Bound states of a waveguide junction with three leads

· · · ↑ · · · ·
· · · A B C · ·
· · · · · D · ·
· · ← E · F · G
· · · H I J K L
· M N O · · · ·
P Q · R S · · ·
· · · · T U V ·
· · · · ↓ · · ·

A to V are unit squares. Each arrow continues its row or column to infinity. With hard walls, bound the eigenvalues λₙ of −∇² below the continuum.

Bounds are rounded outwards (lower ones down, upper ones up). Gaps and binding energies come from the printed numbers.

The leads are 1 wide, so the continuum's edge is π² = 9.869604. Hersch's method gives each shared border its own number p, and adds p∫ψ² over that border to the energy on one side and −p∫ψ² on the other, which changes nothing in total. Each piece then separates into intervals with these Robin coefficients at their ends (∞ at walls), and λ₁ is at least the lowest piece's level. The table gives each interval's two coefficients and its ground state, with rounded constants and coordinates measured within the piece, and adds up the exact levels, each rounded down.

piece | x ends: ground state | y ends: ground state | level ≥
A | (∞, −0.9): sin(0.542x) | (∞, 2.09): sin(2.31y) | 0.29 + 5.32 = 5.61
B | (0.9, −2): cosh(2.03x + 0.48) | (∞, ∞): sin(πy) | −4.11 + 9.86 = 5.75
C | (2, ∞): sin(2.29(1−x)) | (−0.9, ∞): sin(0.542(1−y)) | 5.23 + 0.29 = 5.52
D | (∞, ∞): sin(πx) | (−2, 0.9): cosh(2.03(1−y) + 0.48) | 9.86 − 4.11 = 5.75
E | (2.09, ∞): sin(2.31(1−x)) | (−0.9, ∞): sin(0.542(1−y)) | 5.32 + 0.29 = 5.61
F | (∞, ∞): sin(πx) | (−2.1, 2): cosh(2.10(1−y) + 1.8) | 9.86 − 4.42 = 5.44
G | (∞, ∞): sin(πx) | (−2.1, ∞): sinh(2.03(1−y)) | 9.86 − 4.12 = 5.74
H | (∞, 2): sin(2.29x) | (−0.3, 0.9): sin(0.524(1−y) + 0.53) | 5.23 + 0.27 = 5.50
I | (−2, 0.6): cosh(2.04(1−x) + 0.30) | (∞, ∞): sin(πy) | −4.16 + 9.86 = 5.70
J | (−0.6, 2): sin(0.369(1−x) + 0.18) | (∞, 2.1): sin(2.31y) | 0.13 + 5.33 = 5.46
K | (−2, 0.9): cosh(2.03(1−x) + 0.48) | (∞, ∞): sin(πy) | −4.11 + 9.86 = 5.75
L | (−0.9, ∞): sin(0.542(1−x)) | (∞, 2.1): sin(2.31y) | 0.29 + 5.33 = 5.62
M | (∞, −0.4): sin(1.26x) | (0.9, ∞): sin(1.99(1−y)) | 1.59 + 3.97 = 5.56
N | (0.4, −2): cosh(2.05x + 0.20) | (∞, ∞): sin(πy) | −4.19 + 9.86 = 5.67
O | (2, ∞): sin(2.29(1−x)) | (−0.1, 0.3): cos(0.399y + 0.25) | 5.23 + 0.15 = 5.38
P | (∞, −2.1): sinh(2.03x) | (∞, ∞): sin(πy) | −4.12 + 9.86 = 5.74
Q | (2.1, ∞): sin(2.31(1−x)) | (∞, −0.9): sin(0.542y) | 5.33 + 0.29 = 5.62
R | (∞, 0.2): sin(1.69x) | (∞, 0.1): sin(1.63y) | 2.85 + 2.66 = 5.51
S | (−0.2, ∞): sin(1.43(1−x)) | (0.6, ∞): sin(1.88(1−y)) | 2.05 + 3.53 = 5.58
T | (∞, 2.1): sin(2.31x) | (2.09, −0.6): sin(0.396y + 0.19) | 5.33 + 0.15 = 5.48
U | (−2.1, 2.1): exp(−2.1x) | (∞, ∞): sin(πy) | −4.41 + 9.86 = 5.45
V | (−2.1, ∞): sinh(2.03(1−x)) | (∞, ∞): sin(πy) | −4.12 + 9.86 = 5.74

The leads at A, E and T, with p = −2.09, have π² − 2.09² ≥ 5.50. So λ₁ ≥ 5.38.

Cutting off a lead 1.5 widths down with a Robin wall of coefficient κ leaves a tail that costs at least its threshold minus κ². So λₙ is at least the smaller of that and the cut region's n-th level, which finite elements bound by Lehmann–Goerisch. The same functions, with tails that decay at the rate κ, give upper bounds. Binding is the edge minus the upper bound.

n | κ | lower | upper | binding/edge | gap/binding
1 | 1.71 | 6.94240 | 6.94319 | 29.7% | 0.027%
2 | 1.514 | 7.57385 | 7.57405 | 23.3% | 0.0087%
3 | 1.385 | 7.94871 | 7.94891 | 19.5% | 0.010%
4 | 1.184 | 8.46630 | 8.46666 | 14.2% | 0.026%
5 | 1.033 | 8.80002 | 8.80062 | 10.8% | 0.056%
6 | 0.9815 | 8.90545 | 8.90597 | 9.76% | 0.054%
7 | 0.5319 | 9.58623 | 9.58652 | 2.87% | 0.10%
8 | 0.3509 | 9.74596 | 9.74635 | 1.25% | 0.32%

Neumann cuts at the arrows' tails leave level 9 at or above 9.951, so exactly eight levels lie below the edge. The maps give the trial probabilities in percent (uncertified), with the sign of ψ, or ± where both signs matter.

n = 1, with 1% in the leads:
 ·  ·  · <1 <1 <1  ·  ·
 ·  ·  ·  ·  · <1  ·  ·
 ·  ·  ·  6  · <1  · <1
 ·  ·  · 29  6  2 <1 <1
 ·  1  6 32  ·  ·  ·  ·
<1 <1  ·  9  4  ·  ·  ·
 ·  ·  ·  ·  3  1 <1  ·

n = 2, with 6% in the leads:
  ·   ·   ·  <1  <1  <1   ·   ·
  ·   ·   ·   ·   ·  <1   ·   ·
  ·   ·   ·  −3   ·  −1   ·  <1
  ·   ·   ·  −8  −3  −4  −1  <1
  ·  <1  <1  ±1   ·   ·   ·   ·
 <1  <1   ·  +5 +18   ·   ·   ·
  ·   ·   ·   · +41  +9  <1   ·

n = 3, with 1% in the leads:
  ·   ·   ·  <1  <1  <1   ·   ·
  ·   ·   ·   ·   ·  +1   ·   ·
  ·   ·   ·  <1   · +14   ·  <1
  ·   ·   ·  <1  +7 +49 +10  +2
  ·  −1  −2  −5   ·   ·   ·   ·
 <1  <1   ·  −1  +1   ·   ·   ·
  ·   ·   ·   ·  +5  +1  <1   ·

n = 4, with 5% in the leads (rounding makes the sum 98%):
  ·   ·   ·  <1  <1  <1   ·   ·
  ·   ·   ·   ·   ·  <1   ·   ·
  ·   ·   · −12   ·  +1   ·  <1
  ·   ·   · −13  −2  +3  +1  <1
  · +18 +10  +7   ·   ·   ·   ·
 +3 +15   ·  +4  <1   ·   ·   ·
  ·   ·   ·   ·  −3  −1  <1   ·

n = 5, with 5% in the leads:
  ·   ·   ·  <1  <1  <1   ·   ·
  ·   ·   ·   ·   ·  <1   ·   ·
  ·   ·   ·  +7   ·  <1   ·  <1
  ·   ·   ·  +4  +1  <1  <1  <1
  · +21  ±3 −10   ·   ·   ·   ·
 +5 +25   · −10  −2   ·   ·   ·
  ·   ·   ·   ·  +5  +2  <1   ·

n = 6, with 12% in the leads:
  ·   ·   · +26 +27 +24   ·   ·
  ·   ·   ·   ·   ·  +9   ·   ·
  ·   ·   ·  <1   ·  +1   ·  <1
  ·   ·   ·  <1  <1  −1  <1  <1
  ·  <1  <1  <1   ·   ·   ·   ·
 <1  <1   ·  <1  <1   ·   ·   ·
  ·   ·   ·   ·  <1  <1  <1   ·

n = 7, with 4% in the leads (rounding makes the sum 101%):
  ·   ·   ·  +3  ±1  −2   ·   ·
  ·   ·   ·   ·   ·  −3   ·   ·
  ·   ·   ·  +1   ·  −3   · +15
  ·   ·   ·  <1  −1  −3 +17 +48
  ·  <1  <1  <1   ·   ·   ·   ·
 <1  <1   ·  <1  <1   ·   ·   ·
  ·   ·   ·   ·  <1  <1  <1   ·

n = 8, with 32% in the leads:
  ·   ·   · −15  ±4 +22   ·   ·
  ·   ·   ·   ·   · +13   ·   ·
  ·   ·   ·  <1   ·  ±1   ·  +2
  ·   ·   ·  <1  −1  −2  +2  +6
  ·  <1  <1  <1   ·   ·   ·   ·
 <1  <1   ·  <1  <1   ·   ·   ·
  ·   ·   ·   ·  <1  <1  <1   ·